Two-dimensional CH⁶⁺ at a bond length of 1.5, odd in x: bounding the mean distance from the nucleus of charge 6 from both sides by a moment bootstrap

An electron moves in the xz plane around two fixed nuclei on the z axis: A, of charge 6, at z = −0.75, and B, of charge 1, at z = 0.75. Its distances are a from A and b from B. E is the lowest level that is odd in x. In atomic units, without the constant Coulomb energy between A and B,
  H = −∇²/2 + V, with V = −6/a − 1/b.
Take it as known from a trial state that E ≤ −8.65709. The trial state's other means are not bounds, however. The task is to bound the mean distance from the nucleus of charge 6 in the exact state, without a basis set.

The configurations are |a − b| ≤ 1.5 ≤ a + b. Let c = (a² + b² − 2.25)/(2ab), the cosine of the angle between the directions to A and B. The lowest state is unique and has no nodes beyond those that its symmetry forces, so it is χ times a function of a and b, where χ = x. As ∇²χ = 0, ∇²(χf) = χΔf, where Δf = ∇²f + 2∇χ·∇f/χ. Then
  |∇a|² = 1, |∇b|² = 1, ∇a·∇b = c, Δa = 3/a, Δb = 3/b.
The quantity to bound is the mean of O = a. In the trial state, which comes from a large variational calculation, this mean is about 0.499 (computed).

Let ψ be the lowest state, ⟨X⟩ the mean of X with weight |ψ|², and g = ∇ ln(ψ/χ). For any function f, ⟨f(H − E)⟩ = 0, which after integrating by parts reads
  ⟨f|g|²/2 + f(V − E) − Δf/4⟩ = 0.
For any vector field Y, integrating by parts gives
  ⟨Y·g + div Y/2⟩ = 0,
where div includes the weight |χ|², so that div(h∇v) = ∇h·∇v + hΔv. Here Y and ∇f must stay bounded near the charges, have no jumps, and grow at most like a power, so that no boundary term is left. The bootstrap keeps a few of these identities, forgets that they come from a wave function, and allows any probability distribution of the configuration and of g that satisfies them. The bound is the most extreme mean of any allowed distribution. An identity that this distribution already satisfies can't improve it alone. One that it violates may not either, if other distributions tie with it. To prove a bound, add the identities with multipliers, so that f and Y become sums. Completing the square in g gives
  ⟨f(V − E) − Δf/4 + div Y/2 − |Y|²/(2f)⟩ ≤ 0, provided that f ≥ 0.
As f ≥ 0, this stays true with E raised to −8.65709. Call the function in these brackets U. Then if O + U ≥ C everywhere, ⟨O⟩ ≥ C, and if O − U ≤ C everywhere, ⟨O⟩ ≤ C. “Proved” means that this was verified rigorously for all configurations by Bernstein subdivision. Proved bounds are rounded outwards. Limits are for ε → 0⁺, and a vanishing probability can still add to a mean that is large there. The distributions are rounded, so they meet even the kept identities only to within about 3% of their terms.

Each round scans a list of 27 simple identities for single additions, taking each f with its matching Y. It also looks for groups, by adding all the identities up to some degree and, if they gain, dropping the least useful in turn. It sets aside additions that gain too little, are numerically doubtful, or would bring more than 6 new identities or 14 in all. Of the rest it keeps the one with the largest estimate of ln(old gap/new gap)/(n + 1), even if another has a better bound. Here n is the number of identities added, and the gap is to the trial state's mean of O. Any other additions shown are picked afterwards, and only if their bounds are worse and don't nearly tie. The tests on the distributions also come afterwards, and play no part in the choice.

First the lower bound. Start with (1), (2) and (3):
  (1) f = 1: ⟨|g|²⟩/2 − 6⟨1/a⟩ − ⟨1/b⟩ − E = 0.
  (2) Y = ∇a: ⟨∇a·g⟩ + 3⟨1/a⟩/2 = 0.
  (3) Y = ∇b: ⟨∇b·g⟩ + 3⟨1/b⟩/2 = 0.
With f = 0.015 and Y = 0.09∇a + 0.01∇b, ⟨O⟩ ≥ 0.22 is proved.
The allowed distribution with the smallest ⟨O⟩ is about this one (computed), which no wave function has:
  probability 1 at a = 0.221, b = 1.721 (on the axis, on the side of A), with g = −6∇a − 0.67∇b
  probability 3.9ε at a = 1.5 + ε, b = ε (at B), with g = −6∇a − 0.67∇b

Round 1. Some of the candidate identities, tested on this distribution with E = −8.65709:
  (4) f = b: ⟨b|g|²⟩/2 − 3⟨1/b⟩/4 − 1 − 6⟨b/a⟩ − E⟨b⟩ = 0.
    Here the left side is 38.3 − 3.4 − 1.0 − 46.7 + 14.9 ≈ 2.1.
  (5) Y = b∇a: ⟨b∇a·g⟩ + 3⟨b/a⟩/2 + ⟨c⟩/2 = 0.
    Here the left side is −11.5 + 11.7 + 0.5 ≈ 0.7.
  (6) Y = b∇b: ⟨b∇b·g⟩ + 2 = 0.
    Here the left side is −11.5 + 2.0 ≈ −9.5.
  (7) f = a: ⟨a|g|²⟩/2 − 3⟨1/a⟩/4 − 6 − ⟨a/b⟩ − E⟨a⟩ = 0.
    Here the left side is 4.92 − 3.39 − 6.00 − 5.98 + 1.91 ≈ −8.54.
  (8) Y = a∇a: ⟨a∇a·g⟩ + 2 = 0.
    Here the left side is −1.47 + 2.00 ≈ 0.53.
  (9) Y = a∇b: ⟨a∇b·g⟩ + 3⟨a/b⟩/2 + ⟨c⟩/2 = 0.
    Here the left side is −1.47 + 8.97 + 0.50 ≈ 8.00.
  (10) f = a³: ⟨a³|g|²⟩/2 − 15⟨a⟩/4 − ⟨a³/b⟩ − 6⟨a²⟩ − E⟨a³⟩ = 0.
    Here the left side is 0.2 − 0.8 − 13.2 − 0.3 + 0.09 ≈ −14.0.
  (11) Y = a³∇a: ⟨a³∇a·g⟩ + 3⟨a²⟩ = 0.
    Here the left side is −0.072 + 0.147 ≈ 0.075.
  (12) Y = a³∇b: ⟨a³∇b·g⟩ + 3⟨a³/b⟩/2 + 3⟨a²c⟩/2 = 0.
    Here the left side is −0.07 + 19.8 + 0.07 ≈ 19.8.
  (13) f = b²: ⟨b²|g|²⟩/2 − 2 − 6⟨b²/a⟩ − ⟨b⟩ − E⟨b²⟩ = 0.
    Here the left side is 65.9 − 2.0 − 80.4 − 1.7 + 25.6 ≈ 7.4.
  (14) Y = b²∇a: ⟨b²∇a·g⟩ + 3⟨b²/a⟩/2 + ⟨bc⟩ = 0.
    Here the left side is −19.8 + 20.1 + 1.7 ≈ 2.0.
  (15) Y = b²∇b: ⟨b²∇b·g⟩ + 5⟨b⟩/2 = 0.
    Here the left side is −19.8 + 4.3 ≈ −15.5.
Adding identities to those kept so far would give (computed):
  (4), (5) and (6): ⟨O⟩ ≥ 0.352
  (7), (8) and (9): ⟨O⟩ ≥ 0.372
  (4), (5) and (7): ⟨O⟩ ≥ 0.415
  (10), (11) and (12): ⟨O⟩ ≥ 0.349
  (13), (14) and (15): ⟨O⟩ ≥ 0.329
Keep (4), (5) and (7). Leaving one of them out would give, for example (computed):
  (4) and (5) alone: ⟨O⟩ ≥ 0.349
  (4) and (7) alone: ⟨O⟩ ≥ 0.277
With f = 0.0846 − 0.037a + 0.18b and Y = (0.22 + 0.8b)∇a + 0.112∇b, ⟨O⟩ ≥ 0.413 is proved.
The allowed distribution with the smallest ⟨O⟩ is about this one (computed), which no wave function has:
  probability 0.647 at a = 0.46, b = 1.96 (on the axis, on the side of A), with g = −4.25∇a − 0.27∇b
  probability 0.32 at a = 0.21, b = 1.29 (between A and B, on the side of A), with g = −4.05∇a − 0.36∇b
  probability 0.033 at a = 1.542, b = 0.042 (on the axis, on the side of B), with g = −7.22∇a − 3.19∇b

Round 2. Some of the candidate identities, tested on this distribution with E = −8.65709:
  (8) as above.
    Here the left side is −2.12 + 2.00 ≈ −0.12.
  (10) as above.
    Here the left side is 7.22 − 1.56 − 2.92 − 1.38 + 1.62 ≈ 2.98.
  (11) as above.
    Here the left side is −1.56 + 0.69 ≈ −0.87.
  (12) as above.
    Here the left side is −1.53 + 4.37 + 0.30 ≈ 3.14.
  (9) as above.
    Here the left side is −1.63 + 2.12 + 0.18 ≈ 0.67.
  (6) as above.
    Here the left side is −4.22 + 2.00 ≈ −2.22.
Adding identities to those kept so far would give (computed):
  (8): ⟨O⟩ ≥ 0.439
  (10), (11) and (12): ⟨O⟩ ≥ 0.473
  (9): ⟨O⟩ ≥ 0.424
  (6): ⟨O⟩ ≥ 0.436
Keep (10), (11) and (12). Leaving one of them out would give, for example (computed):
  (10) and (11) alone: ⟨O⟩ ≥ 0.454
  (10) and (12) alone: ⟨O⟩ ≥ 0.472
With f = 0.2028 − 0.058a + 0.144b + 0.002a³ and Y = (0.747 + 0.6b − 0.026a³)∇a + (0.0875 + 0.02a³)∇b, ⟨O⟩ ≥ 0.471 is proved.
The allowed distribution with the smallest ⟨O⟩ is about this one (computed), which no wave function has:
  probability 0.466 at a = 0.479, b = 1.125 (on the side of A), with g = −4.21∇a − 0.27∇b
  probability 0.29 at a = 0.19, b = 1.69 (on the axis, on the side of A), with g = −4.05∇a − 0.2∇b
  probability 0.24 at a = 0.78, b = 2.28 (on the axis, on the side of A), with g = −4.32∇a − 0.2∇b
  probability 0.004 at a = 1.625, b = 0.125 (on the axis, on the side of B), with g = −5.26∇a − 1.3∇b

Round 3. Some of the candidate identities, tested on this distribution with E = −8.65709:
  (6) as above.
    Here the left side is −3.16 + 2.00 ≈ −1.16.
  (9) as above.
    Here the left side is −0.525 + 0.548 + 0.104 ≈ 0.127.
  (8) as above.
    Here the left side is −2.02 + 2.00 ≈ −0.02.
Adding identities to those kept so far would give (computed):
  (6): ⟨O⟩ ≥ 0.4748
  (6), (8) and (9): ⟨O⟩ ≥ 0.4904
  (9): ⟨O⟩ ≥ 0.4774
Keep (6), (8) and (9). Leaving one of them out would give, for example (computed):
  (6) and (9) alone: ⟨O⟩ ≥ 0.4812
  (6) and (8) alone: ⟨O⟩ ≥ 0.4871
With f = 0.57594 − 0.262a + 0.0256b + 0.007a³ and Y = (2.208 − 0.8a + 0.08b − 0.009a³)∇a + (0.0272 + 0.06a − 0.008b + 0.01a³)∇b, ⟨O⟩ ≥ 0.4901 is proved.
The allowed distribution with the smallest ⟨O⟩ is about this one (computed), which no wave function has:
  probability 0.625 at a = 0.425, b = 1.38 (on the side of A), with g = −3.95∇a − 0.085∇b
  probability 0.24 at a = 0.82, b = 2.01 (on the side of A), with g = −4.1∇a − 0.16∇b
  probability 0.13 at a = 0.14, b = 1.64 (on the axis, on the side of A), with g = −3.83∇a − 0.039∇b
  probability 0.005 at a = 1.67, b = 0.17 (on the axis, on the side of B), with g = −4.81∇a − 0.98∇b

Round 4. Some of the candidate identities, tested on this distribution with E = −8.65709:
  (16) Y = a²∇b: ⟨a²∇b·g⟩ + 3⟨a²/b⟩/2 + ⟨ac⟩ = 0.
    Here the left side is −0.558 + 0.369 + 0.136 ≈ −0.053.
  (14) as above.
    Here the left side is −10.1 + 9.7 + 0.5 ≈ 0.1.
Adding identities to those kept so far would give (computed):
  (16): ⟨O⟩ ≥ 0.4919
  (14): ⟨O⟩ ≥ 0.4906
Keep (16). With f = 0.6796 − 0.2616a + 0.033b + 0.006a³ and Y = (2.637 − 0.8a + 0.1b − 0.02a³)∇a + (0.0265 + 0.1a − 0.008b − 0.04a² + 0.04a³)∇b, ⟨O⟩ ≥ 0.4915 is proved.

Now the upper bound. Start with (1), (2) and (3).
No bound is found with these alone, so the search first adds (6) and (7).
With f = 0.092 + 0.124a and Y = 0.5∇a + (0.22 − 0.13b)∇b, ⟨O⟩ ≤ 0.704 is proved.
The allowed distribution with the largest ⟨O⟩ is about this one (computed), which no wave function has:
  probability 0.8 at a = 0.374, b = 1.6 (on the side of A), with g = −3.61∇a − 0.087∇b
  probability 0.2 at a = 1.85, b = 0.35 (on the axis, on the side of B), with g = −1.56∇a − 0.543∇b
  probability 0.033ε at a = 1/ε, b = 1/ε + 1.5 (far away, on the axis, on the side of A), with g = 1.05∇b

Round 1. Some of the candidate identities, tested on this distribution with E = −8.65709:
  (4) as above.
    Here the left side is 8.7 − 0.8 − 1.0 − 20.8 + 12.0 ≈ −1.9.
  (5) as above.
    Here the left side is −4.78 + 5.19 + 0.25 ≈ 0.66.
  (9) as above.
    Here the left side is −1.18 + 1.87 + 0.25 ≈ 0.94.
  (10) as above.
    Here the left side tends to +∞.
  (11) as above.
    Here the left side tends to +∞.
  (8) as above.
    Here the left side is −1.83 + 2.00 ≈ 0.17.
  (12) as above.
    Here the left side tends to +∞.
  (13) as above.
    Here the left side tends to +∞.
  (14) as above.
    Here the left side tends to +∞.
  (15) as above.
    Here the left side tends to +∞.
Adding identities to those kept so far would give (computed):
  (4) and (5): ⟨O⟩ ≤ 0.568
  (9): ⟨O⟩ ≤ 0.614
  (8): ⟨O⟩ ≤ 0.688
  (10), (11) and (12): ⟨O⟩ ≤ 0.538
  (13), (14) and (15): ⟨O⟩ ≤ 0.629
Keep (10), (11) and (12). Leaving one of them out would give, for example (computed):
  (10) and (11) alone: ⟨O⟩ ≤ 0.638
With f = 0.3668 + 0.062a + 0.0121a³ and Y = (1.5 − 0.04a³)∇a + (0.04 − 0.013b + 0.09a³)∇b, ⟨O⟩ ≤ 0.54 is proved.
The allowed distribution with the largest ⟨O⟩ is about this one (computed), which no wave function has:
  probability 0.704 at a = 0.609, b = 1.483 (on the side of A), with g = −3.66∇a − 0.1∇b
  probability 0.2 at a = 0.17, b = 1.67 (on the axis, on the side of A), with g = −3.97∇a − 0.05∇b
  probability 0.087 at a = 0.7, b = 0.8 (between A and B, on the side of A), with g = −3.59∇a − 0.15∇b
  probability 0.009 at a = 1.6, b = 3.1 (on the axis, on the side of A), with g = −2.59∇a − 0.71∇b
  probability 0.044ε³ at a = 1/ε, b = 1/ε + 1.5 (far away, on the axis, on the side of A), with g = 3.31∇a − 7.44∇b
  probability 0.0084ε at a = 1.5 + ε, b = ε (at B), with g = −2.73∇a − 0.69∇b

Round 2. Some of the candidate identities, tested on this distribution with E = −8.65709:
  (4) as above.
    Here the left side is 10.3 − 0.5 − 1.0 − 22.8 + 12.8 ≈ −1.2.
  (9) as above.
    Here the left side is −0.296 + 0.604 + 0.123 ≈ 0.431.
  (8) as above.
    Here the left side is −1.97 + 2.00 ≈ 0.03.
  (15) as above.
    Here the left side is −3.50 + 3.69 ≈ 0.19.
  (17) f = a²: ⟨a²|g|²⟩/2 − 2 − ⟨a²/b⟩ − 6⟨a⟩ − E⟨a²⟩ = 0.
    Here the left side is 2.19 − 2.00 − 0.26 − 3.23 + 2.88 ≈ −0.42.
  (18) Y = a²∇a: ⟨a²∇a·g⟩ + 5⟨a⟩/2 = 0.
    Here the left side is −1.21 + 1.35 ≈ 0.14.
  (16) as above.
    Here the left side is −0.148 + 0.389 + 0.063 ≈ 0.304.
Adding identities to those kept so far would give (computed):
  (15): no gain (meaning under about 1% of what is left to gain)
  (9): ⟨O⟩ ≤ 0.531
  (16), (17) and (18): ⟨O⟩ ≤ 0.515
  (4), (8) and (9): ⟨O⟩ ≤ 0.512
Keep (4), (8) and (9). Leaving one of them out would give, for example (computed):
  (4) and (9) alone: ⟨O⟩ ≤ 0.518
  (4) and (8) alone: ⟨O⟩ ≤ 0.523
With f = 0.2376 + 0.213a + 0.02b + 0.002a³ and Y = (1.18 + 0.6a − 0.07a³)∇a + (−0.0084 + 0.11a − 0.004b + 0.07a³)∇b, ⟨O⟩ ≤ 0.5129 is proved.
The allowed distribution with the largest ⟨O⟩ is left out, because once rounded it would make an addition that gains look useless.

Round 3. Some of the candidate identities:
  (19) f = ab: ⟨ab|g|²⟩/2 − 3⟨a/b⟩/4 − 3⟨b/a⟩/4 − ⟨a⟩ − 6⟨b⟩ − ⟨c⟩/2 − E⟨ab⟩ = 0.
  (20) Y = ab∇a: ⟨ab∇a·g⟩ + 2⟨b⟩ + ⟨ac⟩/2 = 0.
  (21) Y = ab∇b: ⟨ab∇b·g⟩ + 2⟨a⟩ + ⟨bc⟩/2 = 0.
Adding identities to those kept so far would give (computed):
  (5): ⟨O⟩ ≤ 0.5116
  (14): ⟨O⟩ ≤ 0.5122
  (19), (20) and (21): ⟨O⟩ ≤ 0.5062
  (21): ⟨O⟩ ≤ 0.5120
Keep (19), (20) and (21). Leaving one of them out would give, for example (computed):
  (19) and (20) alone: ⟨O⟩ ≤ 0.5067
  (19) and (21) alone: ⟨O⟩ ≤ 0.5112
With f = 0.44683 − 0.0017a − 0.0135b + 0.144ab + 0.0015a³ and Y = (1.815 − 0.3a + 0.6ab − 0.04a³)∇a + (−0.0019 + 0.17a − 0.0032b − 0.015ab + 0.046a³)∇b, ⟨O⟩ ≤ 0.5066 is proved.

Together, 0.4915 ≤ ⟨O⟩ ≤ 0.5066.